A Delsarte–Yudin test of a cyclic code of length 63 and dimension 12 over GF(2) as a ground state of 1/r⁴ on S⁶²

N = 4096 classical particles lie on the unit sphere in ℝ⁶³, and r is the chord between two. The energy E sums 1/r⁴ over all 8386560 pairs, and E₀ is its minimum. The candidate is the sequences of length 63 over GF(2) that obey the linear recurrence with characteristic polynomial z¹² + z¹¹ + z⁹ + z⁷ + z⁵ + z³ + 1, with each symbol replaced by ±1 and the whole vector normalized.

Bounds are rounded outwards (lower ones down, upper ones up). Unlike other decimals, differences from a bound (also as percentages) use its printed value, and shares of the slack are rounded so that they add up.

Words that differ in w places have the inner product 1 − (2/63)w. The code is linear, and listing it gives each word's partners as 210 at w = 24, 1512 at w = 28, 1071 at w = 32, 1176 at w = 36, 126 at w = 40.

With t = x·y = 1 − r²/2, a pair has f(t) = 1/(2 − 2t)². The zonal polynomials of S⁶² are P₁ = t, P₂ = (63t² − 1)/62, P₃ = (65t³ − 3t)/62, P₄ = (4355t⁴ − 390t² + 3)/3968, P₅ = (4623t⁵ − 670t³ + 15t)/3968, P₆ = (109411t⁶ − 23115t⁴ + 1005t² − 5)/87296, … Decimals are calculated from unrounded values, and then rounded.
t | partners n | f | P₂ | P₃ | P₄ | P₅
−17/63 | 126 | 3969/25600 | 113/1953 | −0.0075422 | −0.00058158 | 0.00063073
−1/7 | 1176 | 49/256 | 1/217 | 41/10633 | −59/74431 | −61/521017
−1/63 | 1071 | 3969/16384 | −1/63 | 191/250047 | 0.00073135 | −5.9330×10⁻⁵
1/9 | 1512 | 81/256 | −1/279 | −89/22599 | −59/203391 | 127/610173
5/21 | 210 | 441/1024 | 9/217 | 755/287091 | −7769/6028911 | −0.00048753
So E/N = ½ Σ n f = 536.4613. The candidate's structure factors S_k = 1 + Σ n P_k are S₁ = 0, S₂ = 0, S₃ = 0, S₄ = 17152/250047, S₅ = 1.0906, S₆ = 1.0811, so it's a 3-design. Any configuration's S_k are sums of squares, and for h = Σ c_k P_k,
2E/N = 4096c₀ − h(1) + Σ n (f − h) + Σ_(k≥1) c_k S_k.
A bound needs h ≤ f and c₁, c₂, … ≥ 0.

In an ideal 5-design, the 4095 partners would have Σt = −1, Σt² = 4033/63, Σt³ = −1, Σt⁴ = 2731/1365, Σt⁵ = −1. Gauss quadrature puts them at the roots of 131105t³ + 126945t² − 2145t − 1953, that is at −0.9693, −0.1235, 0.1245, with weights 1.17, 2054.82, 2039.01. Let h touch f nearby. The divided differences of f at −19/20, −19/20, −1/8, −1/8, 1/8, 1/8 are
order 0: 100/1521, 100/1521, 16/81, 16/81, 16/49, 16/49
order 1: 4000/59319, 6560/41067, 256/729, 2048/3969, 256/343
order 2: 0.1118872, 85760/369603, 23552/35721, 25600/27783
order 3: 0.145631, 0.3974877, 262144/250047
order 4: 0.2342854, 0.6054802
order 5: 0.3452975
Newton's products expand as
t + 19/20 = 19/20 + P₁
(t + 19/20)² = 23143/25200 + (19/10) P₁ + (62/63) P₂
(t + 19/20)²(t + 1/8) = 3247/22400 + (771/650) P₁ + (279/140) P₂ + (62/65) P₃
(t + 19/20)²(t + 1/8)² = 258217/6988800 + (14749/41600) P₁ + (1642411/1125600) P₂ + (1333/650) P₃ + (3968/4355) P₄
(t + 19/20)²(t + 1/8)²(t − 1/8) = 33857/33546240 + (522963/13936000) P₁ + 0.2583483 P₂ + (4344061/3588000) P₃ + (40176/21775) P₄ + (3968/4623) P₅
So h = 0.2626755 + 0.5487804 P₁ + 0.8313957 P₂ + 1.037433 P₃ + 0.8505577 P₄ + 0.2963748 P₅. The slack f − h = (409600/4944179331)(t + 19/20)²(t + 1/8)²(t − 1/8)²(4987 − 4168t)/(1 − t)² is nonnegative on [−1, 1). Hence E₀/N ≥ (4096c₀ − h(1))/2 ≈ (4096 × 0.2626755 − 855716/223587)/2, and
536.045 ≤ E₀/N ≤ 536.462.

These bounds differ by 0.417, which is 22% of the 1.89 saved over random positions. Of the slack, 7.2% comes from t = −17/63, 0.8% from t = −1/7, 10.8% from t = −1/63, 1.0% from t = 1/9, 34.3% from t = 5/21, 7.0% from S₄ and 38.9% from S₅.

Lower degrees give 511 (degree 1, contacts at −0.0002), 521 (degree 2, contacts at −1, 0.015), 535.75 (degree 3, contacts at −0.133, 0.118) and 536.04 (degree 4, contacts at −1, −0.124, 0.124).